# A lower bound from sets of anticommuting Pauli strings: one C–O σ bond and one lone pair of ethynol with its C2–O bond stretched to 2.25 Å

Ethynol (C₂H₂O, SMILES C#CO, with its heavy atoms numbered from the left), with its C2–O bond stretched from 1.30 to 2.25 Å. We keep 4 electrons in 3 localized RHF/6-31G orbitals, and freeze the other 18. Filled in the mean field: 1 = p(O), 2 = σ(C2–O). Empty: 3 = σ*(C2–O).

H = Σ h_pq E_pq + ½ Σ (pq|rs) (E_pq E_rs − δ_qr E_ps), where E_pq = a†_p↑ a_q↑ + a†_p↓ a_q↓. It is defined by these rounded integrals, in units of 10 millihartree, with h_pq = h_qp and (pq|rs) = (qp|rs) = (rs|pq). Any others are zero.
h11 = −228, h22 = −194, h33 = −182, h23 = 42
(11|11) = 79, (11|22) = 48, (11|33) = 52, (22|22) = 51, (22|33) = 52, (33|33) = 57
(12|12) = 2, (13|13) = 2, (23|23) = 21
(11|23) = −21, (22|23) = −2, (33|23) = −3
(12|13) = −2

Proved bounds are rounded outwards, and the gaps between them come from the printed numbers. Means, estimates and other approximate numbers below are rounded one at a time, so a list of them can miss its exact total in the last digit, and one that shows as zero may just be small. The bounds and gains that are used to compare choices come from unrounded coefficients, so a proof with rounded ones can differ from them. Choices that are combined are tuned again together, so their gains do not simply add.

The aim is to bound the lowest energy E with two up and two down electrons from below, mainly by using which terms of H anticommute.

## Pauli strings

Give each spin orbital a qubit, and write a string as its 3 up qubits, a dot and its 3 down qubits. The Jordan–Wigner mapping turns an occupation into (1 − Z)/2, and a hop a†_p a_q + a†_q a_p into (XZ…ZX + YZ…ZY)/2, running from p to q. With fixed numbers of up and down electrons, exchanging X and Y in a half that has an even number of each, as all of ours do, leaves a string's mean unchanged, and so does exchanging the two halves, in a ground state that is even or odd under reversing all spins. So we may add up the coefficients of such equivalent strings, and later use whichever of them is convenient. Then E is the mean, in that ground state, of
−417.75 + 90.5 ZII·III + 80 IZI·III + 61 IIZ·III + 23 ZZI·III + 25 ZIZ·III + 19.75 ZII·ZII + 24 ZII·IZI + 26 ZII·IIZ + 15.5 IZZ·III + 12.75 IZI·IZI + 26 IZI·IIZ + 14.25 IIZ·IIZ + 39 IXX·III + 19 ZXX·III + 21 IXX·ZII + 2 IXX·IZI + 3 IXX·IIZ + 2 XXI·XXI − 4 XXI·XZX + 2 XZX·XZX + 21 IXX·IXX

Each string P has P² = 1, so 1 ± P = (1 ± P)²/2 is a square. Bounding every string by itself gives E ≥ −417.75 − 530.75 = −948.5.

## A trial state

H is small enough to diagonalize numerically, so we use the ground state and its energy to choose a short trial state, allowing up to nine configurations and 36 determinants in all. For an upper bound, mix these configurations, where |220⟩ means a†_1↑ a†_1↓ a†_2↑ a†_2↓ acting on the vacuum, and so on:
φ1 = |220⟩
φ2 = |202⟩
The determinant |220⟩ has the energy −2·228 − 2·194 + 79 + 51 + 4·48 − 2·2 = −526. By the Slater–Condon rules, the lower triangle of ⟨φi|H + 526|φj⟩ is
φ1: 0
φ2: 21, 46
Take ψ = 10 φ1 − 4 φ2. Then ⟨ψ|H + 526|ψ⟩ = −944 and ⟨ψ|ψ⟩ = 116, so E ≤ −526 − 944/116 ≤ −534.13.

## Using the numbers of electrons

A term c P wastes |c| + c ⟨P⟩, which we work out, like the later slacks and sums of squares, from unrounded means. In ψ, the strings with only Z waste about 315.8, and the others waste 98.5. But the numbers of electrons are fixed, so
M↑ = 1 + ZII·III + IZI·III + IIZ·III
is zero. So we can add ½ (M B + B M) for any B, which is the product M B without the pairs of strings that anticommute. Each string in B adds its coefficient to all its products with a single Z, so it can reduce several of them at once. We can also subtract a product (1 ± P)(1 ± P′) of commuting strings, which is a square, and wastes little if one factor nearly vanishes in ψ. We let B have a constant, each single Z and each hop with a nonzero (pq|rr), and allow every product in which P and P′ are single Z, or are ZZ that share a Z. We expect good multiples to cancel the strings whose signs are wrong for ψ, and to leave large ones with the right sign, as the next step will need those. To find the multiples, we don't use ψ, but look ahead, and tune them for a high bound together with sets of anticommuting strings of any size, with a small penalty on the products. We keep those multiples throughout, though others may suit single strings or pairs better. With multiples that were tuned numerically, together with anticommuting sets, adding
M↑ (−42 − 16.5 ZII·III − 6.75 IZI·III − 8.5 IIZ·III − 13 III·ZII − 12.75 III·IZI − 13 III·IIZ − 19 IXX·III − 18.75 III·IXX)
and subtracting
6.75(1 + ZII·III)(1 + III·ZII) + (1 − IIZ·III)(1 − III·IIZ) + 0.25(1 + IZZ·III)(1 + IZI·IIZ)
leaves the constant −499.5 and these strings.

| string | coefficient | mean in ψ |
| --- | --- | --- |
| ZII·III | 5.5 | −1.00 |
| IZI·III | 18.5 | −0.72 |
| IIZ·III | −0.5 | 0.72 |
| ZZI·III | −0.25 | 0.72 |
| ZII·IZI | −1.75 | 0.72 |
| IXX·III | 1.25 | 0.00 |
| IXX·ZII | 2.25 | 0.00 |
| IXX·IZI | −16.75 | 0.00 |
| IXX·IIZ | −15.75 | 0.00 |
| XXI·XXI | 2 | 0.00 |
| XXI·XZX | −4 | 0.00 |
| XZX·XZX | 2 | 0.00 |
| IXX·IXX | 21 | −0.69 |

The products waste about 0.6. Now the strings with only Z waste about 5.8 and the others 50.5, and bounding each by itself gives E ≥ −499.5 − 91.5 = −591.

## Pairs of anticommuting strings

Two strings anticommute when the number of places at which they have different letters, neither of them I, is odd. If all the strings in A = Σ c P anticommute with each other, their cross terms cancel and A² = Σ c². So for any r ≥ √(Σ c²), r + A ≥ (r + A)²/2r ≥ 0, and the whole set costs r in place of Σ |c|. We take r to be that root, rounded up. A small term x that joins a large term z then adds only about x²/2z. So we expect a string whose mean is small to do best with a partner that is large and already has the right sign. A large string can be divided among several sets, and it is best divided in proportion to the sizes of its partners.

Searching numerically through the 56 inequivalent pairs for the best bound, and then dropping any that add little, gives these.

| set | r | slack in ψ |
| --- | --- | --- |
| 2.3 IZI·III + 2.25 IXX·ZII | 3.22 | 1.55 |
| 16.2 IZI·III − 15.55 IXX·IZI | 22.46 | 10.73 |
| 1.25 IXX·III − 1.2 IZI·IXX | 1.74 | 1.74 |
| 5.5 ZII·III − 4 XXI·XZX | 6.81 | 1.31 |
| −1.7 IXX·IIZ + 2 YZY·XZX | 2.63 | 2.63 |
| −14.05 IXX·IIZ + 16.5 IXX·IXX | 21.68 | 10.30 |
| −1.75 ZII·IZI + 2.1 IXX·IYY | 2.74 | 0.02 |
| 2 XXI·XXI + 2.4 IXX·IYY | 3.13 | 1.47 |

That leaves, outside any set,
−0.5 IIZ·III − 0.25 ZZI·III
whose sizes add up to 0.75, with a slack of about 0.21 in ψ.
Hence E ≥ −499.5 − 3.22 − 22.46 − 1.74 − 6.81 − 2.63 − 21.68 − 2.74 − 3.13 − 0.75 = −564.66.

## Larger sets

The same square shows that the means of anticommuting strings obey the uncertainty relation Σ ⟨P⟩² ≤ 1. The bound above, with its best shares, would be reached if each string had the mean −c/r of its set, or ±1 outside any set. A larger set can help only if those means break the relation. Repeat the numerical search, with sets of any size. Its result includes five larger sets. The table has the three with the largest r, and for comparison four random sets, cut to their three largest strings. The last column is what each would add alone to the pairs' bound (computed, not proved).

| source | strings | means that reach the bound | their sum of squares | the same sum in ψ | gain |
| --- | --- | --- | --- | --- | --- |
| the search | IZI·III, IXX·IZI, XXI·XXI, YYI·XZX, IXX·IYY | −0.72, 0.69, −0.65, 0.59, −0.76 | 2.35 | 1.00 | 7.5 |
| the search | IZI·III, IXX·IIZ, YYI·XXI, XXI·XZX, IXX·IXX | −0.72, 0.65, −0.65, 0.59, −0.76 | 2.28 | 1.00 | 6.3 |
| the search | ZII·IZI, IIZ·IXX, XXI·XZX, XZX·YZY, IXX·IXX | 0.65, 0.65, 0.59, −0.76, −0.76 | 2.35 | 1.00 | 3.5 |
| random | IXX·III, XZX·XXI, XZX·XZX | −0.72, 0.59, −0.76 | 1.45 | 0.00 | 0.4 |
| random | IXX·ZII, YZY·XXI, YZY·XZX | −0.69, 0.59, −0.76 | 1.41 | 0.00 | 0.4 |
| random | IXX·IZI, YZY·XXI, IXX·IYY | 0.69, 0.59, −0.76 | 1.41 | 0.48 | 0.5 |
| random | IXX·IIZ, XZX·XXI, IXX·IXX | 0.65, 0.59, −0.76 | 1.35 | 0.48 | 1.0 |

In full, that search gives these sets.

| set | r | slack in ψ |
| --- | --- | --- |
| 1.25 IXX·III − 1.3 IIZ·IXX + 0.1 YYI·YYI + 0.4 XZX·YZY | 1.85 | 1.85 |
| 2.25 IXX·ZII − 2.3 IIZ·IXX + 0.2 XXI·YYI + 0.7 YZY·YZY | 3.3 | 3.30 |
| 6.7 IZI·III − 9.45 IXX·IIZ + 0.6 YYI·XXI − 1.3 XXI·XZX + 6.8 IXX·IXX | 13.51 | 3.97 |
| −1.75 ZII·IZI − 2.7 IIZ·IXX − 0.4 XXI·XZX + 0.9 XZX·YZY + 2 IXX·IXX | 3.92 | 1.27 |
| 11.8 IZI·III − 16.75 IXX·IZI + 1.1 XXI·XXI − 2.3 YYI·XZX + 12.2 IXX·IYY | 23.99 | 7.03 |

That leaves, outside any set,
5.5 ZII·III − 0.5 IIZ·III − 0.25 ZZI·III
whose sizes add up to 6.25, with a slack of about 0.21 in ψ.
Hence E ≥ −499.5 − 1.85 − 3.3 − 13.51 − 3.92 − 23.99 − 6.25 = −552.32.

## Result

So −552.32 ≤ E ≤ −534.13 is proved for this Hamiltonian. The window is 18.19 wide (about 182 millihartree). Diagonalizing in floating point gives E ≈ −534.17, which isn't part of the proof.

# The same method for one empty orbital and two lone pairs of pyruvic acid with its C4–O5 bond stretched to 3.00 Å

Pyruvic acid (C₃H₄O₃, SMILES CC(=O)C(=O)O, with its heavy atoms numbered from the left), with its C4–O5 bond stretched from 1.20 to 3.00 Å. We keep 4 electrons in 3 localized RHF/6-31G* orbitals, and freeze the other 42. Filled in the mean field: 1 = s(O5), 2 = sp(C4). Empty: 3 = p(O5).

H = Σ h_pq E_pq + ½ Σ (pq|rs) (E_pq E_rs − δ_qr E_ps), where E_pq = a†_p↑ a_q↑ + a†_p↓ a_q↓. It is defined by these rounded integrals, in units of 10 millihartree, with h_pq = h_qp and (pq|rs) = (qp|rs) = (rs|pq). Any others are zero.
h11 = −245, h22 = −156, h33 = −176, h12 = −2, h13 = −6, h23 = −5
(11|11) = 80, (11|22) = 22, (11|33) = 76, (22|22) = 64, (22|33) = 23, (33|33) = 78
(13|13) = 15, (23|23) = 2
(11|23) = 6, (22|13) = 3, (22|23) = −6, (33|23) = 6
(12|13) = 2

The aim is to bound the lowest energy E with two up and two down electrons from below, mainly by using which terms of H anticommute.

## Pauli strings

Give each spin orbital a qubit, and write a string as its 3 up qubits, a dot and its 3 down qubits. With fixed numbers of up and down electrons, exchanging X and Y in a half that has an even number of each, as all of ours do, leaves a string's mean unchanged, and so does exchanging the two halves, in a ground state that is even or odd under reversing all spins. So we may add up the coefficients of such equivalent strings, and later use whichever of them is convenient. Then E is the mean, in that ground state, of
−409 + 114.5 ZII·III + 80 IZI·III + 46.5 IIZ·III + 11 ZZI·III + 30.5 ZIZ·III + 20 ZII·ZII + 11 ZII·IZI + 38 ZII·IIZ + 10.5 IZZ·III + 16 IZI·IZI + 11.5 IZI·IIZ + 19.5 IIZ·IIZ − 4 XXI·III − 3 XIX·III − 6 XZX·III − 3 XZX·IZI − 4 ZXX·III − 6 IXX·ZII + 6 IXX·IZI − 6 IXX·IIZ + 4 XXI·XZX + 15 XZX·XZX + 2 IXX·IXX

Bounding every string by itself gives E ≥ −409 − 468 = −877.

## A trial state

H is small enough to diagonalize numerically, so we use the ground state and its energy to choose a short trial state, allowing up to nine configurations and 36 determinants in all. For an upper bound, mix these configurations, where |220⟩ means a†_1↑ a†_1↓ a†_2↑ a†_2↓ acting on the vacuum, and so on:
φ1 = |220⟩
φ2 = |022⟩
The determinant |220⟩ has the energy −2·245 − 2·156 + 80 + 64 + 4·22 = −570. By the Slater–Condon rules, the lower triangle of ⟨φi|H + 570|φj⟩ is
φ1: 0
φ2: 15, 136
Take ψ = 10 φ1 − φ2. Then ⟨ψ|H + 570|ψ⟩ = −164 and ⟨ψ|ψ⟩ = 101, so E ≤ −570 − 164/101 ≤ −571.62.

## Using the numbers of electrons

A term c P wastes |c| + c ⟨P⟩, which we work out, like the later slacks and sums of squares, from unrounded means. In ψ, the strings with only Z waste about 249.3, and the others waste 56.0. But the numbers of electrons are fixed, so
M↑ = 1 + ZII·III + IZI·III + IIZ·III
is zero. So we can add ½ (M B + B M) for any B, which is the product M B without the pairs of strings that anticommute. With multiples that were tuned numerically, together with anticommuting sets, adding
M↑ (−52 − 6.5 ZII·III − 4.5 IZI·III − 6 IIZ·III − 20 III·ZII − 15.5 III·IZI + 3 XZX·III + 1.25 IXX·III − 1.25 III·IXX)
and subtracting
0.5(1 + IZI·III)(1 + III·IZI) + 7.25(1 + IZI·III)(1 − III·IIZ) + 1.5(1 − IIZ·III)(1 − III·IIZ) + 18(1 + ZIZ·III)(1 + ZII·IIZ)
leaves the constant −505.25 and these strings.

| string | coefficient | mean in ψ |
| --- | --- | --- |
| ZII·III | 36 | −0.98 |
| IZI·III | −0.25 | −1.00 |
| IIZ·III | −1.25 | 0.98 |
| ZII·IZI | −24.5 | 0.98 |
| IZI·IIZ | 3.25 | −0.98 |
| XXI·III | −4 | 0.00 |
| XZX·III | −3 | 0.00 |
| XZX·IZI | −3 | 0.00 |
| ZXX·III | −2.75 | 0.00 |
| IXX·ZII | −7.25 | 0.00 |
| IXX·IZI | 4.75 | 0.00 |
| IXX·IIZ | −7.25 | 0.00 |
| XXI·XZX | 4 | 0.00 |
| XZX·XZX | 15 | −0.20 |
| IXX·IXX | 2 | 0.00 |

The products waste about 0.1. Now the strings with only Z waste about 1.8 and the others 50.0, and bounding each by itself gives E ≥ −505.25 − 118.25 = −623.5.

## Pairs of anticommuting strings

Searching numerically through the 78 inequivalent pairs for the best bound, and then dropping any that add little, gives these.

| set | r | slack in ψ |
| --- | --- | --- |
| 5 ZII·III − 4 XXI·III | 6.41 | 1.51 |
| 3.7 ZII·III − 3 XZX·III | 4.77 | 1.14 |
| 3.7 ZII·III − 3 XZX·IZI | 4.77 | 1.14 |
| −8.4 ZII·IZI − 7.25 ZII·IXX | 11.1 | 2.87 |
| −2.2 ZII·IZI + 1.9 IZI·IXX | 2.91 | 0.75 |
| 3.25 IZI·IIZ + 2.85 IZI·IXX | 4.33 | 1.14 |
| −8.4 ZII·IZI − 7.25 IIZ·IXX | 11.1 | 2.87 |
| −3.2 ZII·IZI − 2.75 III·ZXX | 4.22 | 1.08 |
| 5 ZII·III + 4 XZX·XXI | 6.41 | 1.51 |
| 18.6 ZII·III + 15 XZX·XZX | 23.9 | 2.70 |
| −2.3 ZII·IZI + 2 IYY·IXX | 3.05 | 0.80 |

That leaves, outside any set,
−0.25 IZI·III − 1.25 IIZ·III
whose sizes add up to 1.5, with a slack of about 0.52 in ψ.
Hence E ≥ −505.25 − 6.41 − 4.77 − 4.77 − 11.1 − 2.91 − 4.33 − 11.1 − 4.22 − 6.41 − 23.9 − 3.05 − 1.5 = −589.72.

## Larger sets

Repeat the numerical search, with sets of any size. Its result includes six larger sets. The table has the three with the largest r, and for comparison four random sets, cut to their three largest strings. The last column is what each would add alone to the pairs' bound (computed, not proved).

| source | strings | means that reach the bound | their sum of squares | the same sum in ψ | gain |
| --- | --- | --- | --- | --- | --- |
| the search | ZII·III, XXI·III, XZX·XXI, XZX·XZX | −0.78, 0.63, −0.63, −0.63 | 1.79 | 1.00 | 4.0 |
| the search | ZII·IZI, XZX·IZI, III·XXI, IZI·IYY, XXI·XZX, IYY·IYY | 0.76, 0.63, 0.63, −0.65, −0.63, −0.65 | 2.61 | 0.96 | 4.3 |
| the search | ZII·IZI, XZX·III, IIZ·IXX, XXI·XZX, IXX·IXX | 0.76, 0.63, 0.65, −0.63, −0.65 | 2.22 | 0.96 | 4.2 |
| random | ZII·III, XXI·III, XZX·III | −0.78, 0.63, 0.63 | 1.39 | 0.96 | 1.2 |
| random | IIZ·III, XZX·III, IXX·ZII | 1.00, 0.63, 0.65 | 1.82 | 0.96 | 0.7 |
| random | ZII·IZI, ZII·IXX, XXI·YZY | 0.76, 0.65, −0.63 | 1.39 | 0.96 | 1.7 |
| random | IZI·IIZ, IIZ·IXX, YZY·YZY | −0.76, 0.65, −0.63 | 1.39 | 1.00 | 0.9 |

In full, that search gives these sets.

| set | r | slack in ψ |
| --- | --- | --- |
| −6.2 ZII·IZI − 0.5 III·XXI − 4.35 ZII·IYY + 0.5 XXI·XZX + 2.1 XZX·XZX | 7.9 | 1.41 |
| 36 ZII·III − 2.5 XXI·III + 2.2 XZX·XXI + 10.2 XZX·XZX | 37.57 | 0.26 |
| 3.25 IZI·IIZ − 0.4 XXI·III − 2.7 IYY·IIZ − 2.9 ZII·IXX + 1.4 XZX·YZY | 5.33 | 1.87 |
| −3.9 ZII·IZI − 2.75 III·ZXX + 0.3 XXI·YZY + 1.3 XZX·YZY | 4.96 | 0.88 |
| −7.1 ZII·IZI − 3 XZX·III − 4.55 IIZ·IXX + 0.5 XXI·XZX + IXX·IXX | 9.03 | 2.07 |
| −7.3 ZII·IZI − 3 XZX·IZI − 0.6 III·XXI + 4.75 IZI·IYY + 0.5 XXI·XZX + IYY·IYY | 9.3 | 2.14 |

That leaves, outside any set,
−0.25 IZI·III − 1.25 IIZ·III
whose sizes add up to 1.5, with a slack of about 0.52 in ψ.
Hence E ≥ −505.25 − 7.9 − 37.57 − 5.33 − 4.96 − 9.03 − 9.3 − 1.5 = −580.84.

## Result

So −580.84 ≤ E ≤ −571.62 is proved for this Hamiltonian. The window is 9.22 wide (about 92 millihartree). Diagonalizing in floating point gives E ≈ −571.71, which isn't part of the proof.

# The same method for 4 electrons in 5 orbitals of cyclopropenone with its O–C2 bond stretched to 2.50 Å

Cyclopropenone (C₃H₂O, SMILES O=C1C=C1, with its heavy atoms numbered from the left), with its O–C2 bond stretched from 1.19 to 2.50 Å. It lies in the yz plane. Bond lengths in Å: C2–C3, C2–C4 1.43; C3–C4 1.35. We keep 4 electrons in 5 atom-centred combinations of RHF/6-31G orbitals, and freeze the other 24. They are 1 = sp(C2), 2 = px(C2), 3 = px(C3), 4 = px(C4), 5 = pz(O). Only the Coulomb integrals (pp|qq) and the larger exchange integrals (pq|pq) are kept, and the mean field of the others is included in h.

H = Σ h_pq E_pq + ½ Σ (pq|rs) (E_pq E_rs − δ_qr E_ps), where E_pq = a†_p↑ a_q↑ + a†_p↓ a_q↓. It is defined by these rounded integrals, in units of 10 millihartree, with h_pq = h_qp and (pq|rs) = (qp|rs) = (rs|pq). Any others are zero.
h11 = −175, h22 = −160, h33 = −124, h44 = −124, h55 = −78, h15 = 8, h23 = −11, h24 = −11, h34 = −13
(11|11) = 66, (11|22) = 57, (11|33) = 27, (11|44) = 27, (11|55) = 27, (22|22) = 64, (22|33) = 31, (22|44) = 31, (22|55) = 22, (33|33) = 64, (33|44) = 33, (33|55) = 14, (44|44) = 64, (44|55) = 14, (55|55) = 80
(12|12) = 9

The aim is to bound the lowest energy E with two up and two down electrons from below, mainly by using which terms of H anticommute.

## Pauli strings

Give each spin orbital a qubit, and write a string as its 5 up qubits, a dot and its 5 down qubits. With fixed numbers of up and down electrons, exchanging X and Y in a half that has an even number of each, as all of ours do, leaves a string's mean unchanged, and so does exchanging the two halves, in a ground state that is even or odd under reversing all spins. So we may add up the coefficients of such equivalent strings, and later use whichever of them is convenient. Then E is the mean, in that ground state, of
−298 + 8.5 ZIIII·IIIII − 8.5 IZIII·IIIII − 13 IIZII·IIIII − 13 IIIZI·IIIII − 39 IIIIZ·IIIII + 24 ZZIII·IIIII + 13.5 ZIZII·IIIII + 13.5 ZIIZI·IIIII + 13.5 ZIIIZ·IIIII + 16.5 ZIIII·ZIIII + 28.5 ZIIII·IZIII + 13.5 ZIIII·IIZII + 13.5 ZIIII·IIIZI + 13.5 ZIIII·IIIIZ + 15.5 IZZII·IIIII + 15.5 IZIZI·IIIII + 11 IZIIZ·IIIII + 16 IZIII·IZIII + 15.5 IZIII·IIZII + 15.5 IZIII·IIIZI + 11 IZIII·IIIIZ + 16.5 IIZZI·IIIII + 7 IIZIZ·IIIII + 16 IIZII·IIZII + 16.5 IIZII·IIIZI + 7 IIZII·IIIIZ + 7 IIIZZ·IIIII + 16 IIIZI·IIIZI + 7 IIIZI·IIIIZ + 20 IIIIZ·IIIIZ + 16 XZZZX·IIIII − 22 IXXII·IIIII − 22 IXZXI·IIIII − 26 IIXXI·IIIII + 9 XXIII·XXIII

Bounding every string by itself gives E ≥ −298 − 540 = −838.

## A trial state

H is small enough to diagonalize numerically, so we use the ground state and its energy to choose a short trial state, allowing up to nine configurations and 36 determinants in all. For an upper bound, mix these configurations, where |20↑↓0⟩ means a†_1↑ a†_1↓ a†_3↑ a†_4↓ acting on the vacuum, and so on:
φ1 = |20↑↓0⟩ − |20↓↑0⟩
φ2 = |2↑↓00⟩ − |2↓↑00⟩ + |2↑0↓0⟩ − |2↓0↑0⟩
φ3 = |20200⟩ + |20020⟩
φ4 = |22000⟩
φ5 = |↑↑↓0↓⟩ − |↑↓↑0↓⟩ − |↓↑↓0↑⟩ + |↓↓↑0↑⟩ + |↑↑0↓↓⟩ − |↑↓0↑↓⟩ − |↓↑0↓↑⟩ + |↓↓0↑↑⟩
φ6 = |↑0↑↓↓⟩ − |↑0↓↑↓⟩ − |↓0↑↓↑⟩ + |↓0↓↑↑⟩
φ7 = |↑020↓⟩ − |↓020↑⟩ + |↑002↓⟩ − |↓002↑⟩
φ8 = |↑200↓⟩ − |↓200↑⟩
φ9 = |02↑↓0⟩ − |02↓↑0⟩
The determinant |20↑↓0⟩ has the energy −2·175 − 124 − 124 + 66 + 2·27 + 2·27 + 33 = −391. By the Slater–Condon rules, the lower triangle of ⟨φi|H + 391|φj⟩ is
φ1: 0
φ2: −44, 0
φ3: −52, −44, 62
φ4: 0, −44, 0, 61
φ5: 0, 64, 0, 0, 116
φ6: 32, 0, 0, 0, −88, 128
φ7: 0, 0, 32, 0, −88, −104, 252
φ8: 0, 0, 0, 16, −88, 0, 0, 116
φ9: 18, 0, 0, 0, 0, 0, 0, 0, 88
Take ψ = 50 φ1 + 34 φ2 + 32 φ3 + 17 φ4 − 11 φ5 − 13 φ6 − 8 φ7 − 7 φ8 − 6 φ9. Then ⟨ψ|H + 391|ψ⟩ = −517147 and ⟨ψ|ψ⟩ = 14031, so E ≤ −391 − 517147/14031 ≤ −427.85.

## Using the numbers of electrons

A term c P wastes |c| + c ⟨P⟩, which we work out, like the later slacks and sums of squares, from unrounded means. In ψ, the strings with only Z waste about 367.3, because they can't all take their best signs at once, and the others waste 42.9. But the numbers of electrons are fixed, so
M↑ = −1 + ZIIII·IIIII + IZIII·IIIII + IIZII·IIIII + IIIZI·IIIII + IIIIZ·IIIII
is zero. So we can add ½ (M B + B M) for any B, which is the product M B without the pairs of strings that anticommute. With multiples that were tuned numerically, together with anticommuting sets, adding
M↑ (−9.5 − 6 ZIIII·IIIII − 8 IZIII·IIIII − 7.5 IIZII·IIIII − 7.5 IIIZI·IIIII + 0.5 IIIIZ·IIIII − 11.5 IIIII·ZIIII − 10 IIIII·IZIII − 8.25 IIIII·IIZII − 8.25 IIIII·IIIZI − IIIII·IIIIZ)
and subtracting
3.5(1 + ZIIII·IIIII)(1 + IIIII·ZIIII) + 4.25(1 + ZIIII·IIIII)(1 − IIIII·IIZII) + 4.25(1 + ZIIII·IIIII)(1 − IIIII·IIIZI) + 1.25(1 − IIZII·IIIII)(1 − IIIZI·IIIII) + 0.5(1 − IIZII·IIIII)(1 − IIIII·IIZII) + 0.5(1 − IIIZI·IIIII)(1 − IIIII·IIIZI) + 19(1 − IIIIZ·IIIII)(1 − IIIII·IIIIZ) + 3.25(1 + ZZIII·IIIII)(1 + ZIIIZ·IIIII) + 0.75(1 + ZZIII·IIIII)(1 + ZIIII·ZIIII) + 6(1 + ZZIII·IIIII)(1 + ZIIII·IZIII) + 0.75(1 + ZIIIZ·IIIII)(1 + ZIIII·ZIIII) + 2(1 + ZIIIZ·IIIII)(1 − ZIIII·IIZII) + 2(1 + ZIIIZ·IIIII)(1 − ZIIII·IIIZI) + 0.25(1 + ZIIII·IZIII)(1 + ZIIII·IIIIZ) + 0.25(1 + IIZZI·IIIII)(1 − IIZII·IIIIZ)
leaves the constant −365.5 and these strings.

| string | coefficient | mean in ψ |
| --- | --- | --- |
| ZIIII·IIIII | 1 | −0.85 |
| IIZII·IIIII | −0.25 | 0.23 |
| IIIZI·IIIII | −0.25 | 0.23 |
| IIIIZ·IIIII | −10 | 0.86 |
| IZIII·IIZII | −2.75 | 0.17 |
| IZIII·IIIZI | −2.75 | 0.17 |
| IIZII·IIZII | 7.25 | −0.22 |
| IIIZI·IIIZI | 7.25 | −0.22 |
| XZZZX·IIIII | 16 | −0.49 |
| IXXII·IIIII | −22 | 0.57 |
| IXZXI·IIIII | −22 | 0.57 |
| IIXXI·IIIII | −26 | 0.71 |
| XXIII·XXIII | 9 | −0.09 |

The products waste about 3.4. Now the strings with only Z waste about 17.9 and the others 42.9, and bounding each by itself gives E ≥ −365.5 − 126.5 = −492.

## Pairs of anticommuting strings

Searching numerically through the 25 inequivalent pairs for the best bound, and then dropping any that add little, gives these.

| set | r | slack in ψ |
| --- | --- | --- |
| −10 IIIIZ·IIIII + 8.4 XZZZX·IIIII | 13.06 | 0.38 |
| −19 IXXII·IIIII − 19 IXZXI·IIIII | 26.88 | 5.31 |
| 7.25 IIIZI·IIIZI − 7.3 IIXXI·IIIII | 10.29 | 3.49 |
| −3 IXZXI·IIIII − 3 IIXXI·IIIII | 4.25 | 0.40 |
| 7.25 IIZII·IIZII − 7.3 IIYYI·IIIII | 10.29 | 3.49 |
| −3 IXXII·IIIII − 3 IIYYI·IIIII | 4.25 | 0.40 |
| −2.75 IZIII·IIIZI − 2.7 IIIII·IIXXI | 3.86 | 1.46 |
| −2.75 IZIII·IIZII − 2.7 IIIII·IIYYI | 3.86 | 1.46 |
| 7.6 XZZZX·IIIII + 9 XXIII·XXIII | 11.78 | 7.30 |

That leaves, outside any set,
ZIIII·IIIII − 0.25 IIZII·IIIII − 0.25 IIIZI·IIIII
whose sizes add up to 1.5, with a slack of about 0.54 in ψ.
Hence E ≥ −365.5 − 13.06 − 26.88 − 10.29 − 4.25 − 10.29 − 4.25 − 3.86 − 3.86 − 11.78 − 1.5 = −455.52.

## Larger sets

Repeat the numerical search, with sets of any size. Its result includes five larger sets. The table has the three with the largest r, and for comparison four random sets, cut to their three largest strings. The last column is what each would add alone to the pairs' bound (computed, not proved).

| source | strings | means that reach the bound | their sum of squares | the same sum in ψ | gain |
| --- | --- | --- | --- | --- | --- |
| the search | IIIZI·IIIZI, IXZXI·IIIII, IIXXI·IIIII | −0.71, 0.71, 0.71 | 1.50 | 0.88 | 3.1 |
| the search | IIZII·IIZII, IXXII·IIIII, IIYYI·IIIII | −0.71, 0.71, 0.71 | 1.50 | 0.88 | 3.1 |
| the search | IZIII·IIIZI, IXXII·IIIII, IXZXI·IIIII, YYIII·XXIII | 0.71, 0.71, 0.71, −0.76 | 2.09 | 0.68 | 6.3 |
| random | ZIIII·IIIII, XZZZX·IIIII, XXIII·XXIII | −1.00, −0.64, −0.76 | 2.00 | 0.96 | 1.0 |
| random | IZIII·IIZII, IIIII·IXXII, XXIII·YYIII | 0.71, 0.71, −0.76 | 1.59 | 0.36 | 1.5 |
| random | IZIII·IIIZI, IIIII·IXZXI, IIIII·IIXXI | 0.71, 0.71, 0.71 | 1.50 | 0.86 | 1.5 |
| random | IXXII·IIIII, IXZXI·IIIII, YYIII·XXIII | 0.71, 0.71, −0.76 | 1.59 | 0.65 | 4.5 |

In full, that search gives these sets.

| set | r | slack in ψ |
| --- | --- | --- |
| −10 IIIIZ·IIIII + 13.9 XZZZX·IIIII | 17.13 | 1.76 |
| 7.25 IIIZI·IIIZI − 11.2 IXZXI·IIIII − 13 IIXXI·IIIII | 18.63 | 1.40 |
| 7.25 IIZII·IIZII − 11.2 IXXII·IIIII − 13 IIYYI·IIIII | 18.63 | 1.40 |
| ZIIII·IIIII + 2.1 XZZZX·IIIII + 1.1 XXIII·XXIII | 2.58 | 0.61 |
| −2.75 IZIII·IIZII − 5.4 IXXII·IIIII − 5.4 IXZXI·IIIII + 3.9 YYIII·XXIII | 9.01 | 2.07 |
| −2.75 IZIII·IIIZI − 5.4 IXXII·IIIII − 5.4 IXZXI·IIIII + 4 YYIII·XXIII | 9.05 | 2.11 |

That leaves, outside any set,
−0.25 IIZII·IIIII − 0.25 IIIZI·IIIII
whose sizes add up to 0.5, with a slack of about 0.39 in ψ.
Hence E ≥ −365.5 − 17.13 − 18.63 − 18.63 − 2.58 − 9.01 − 9.05 − 0.5 = −441.03.

## Result

So −441.03 ≤ E ≤ −427.85 is proved for this Hamiltonian. The window is 13.18 wide (about 132 millihartree). Diagonalizing in floating point gives E ≈ −428.34, which isn't part of the proof.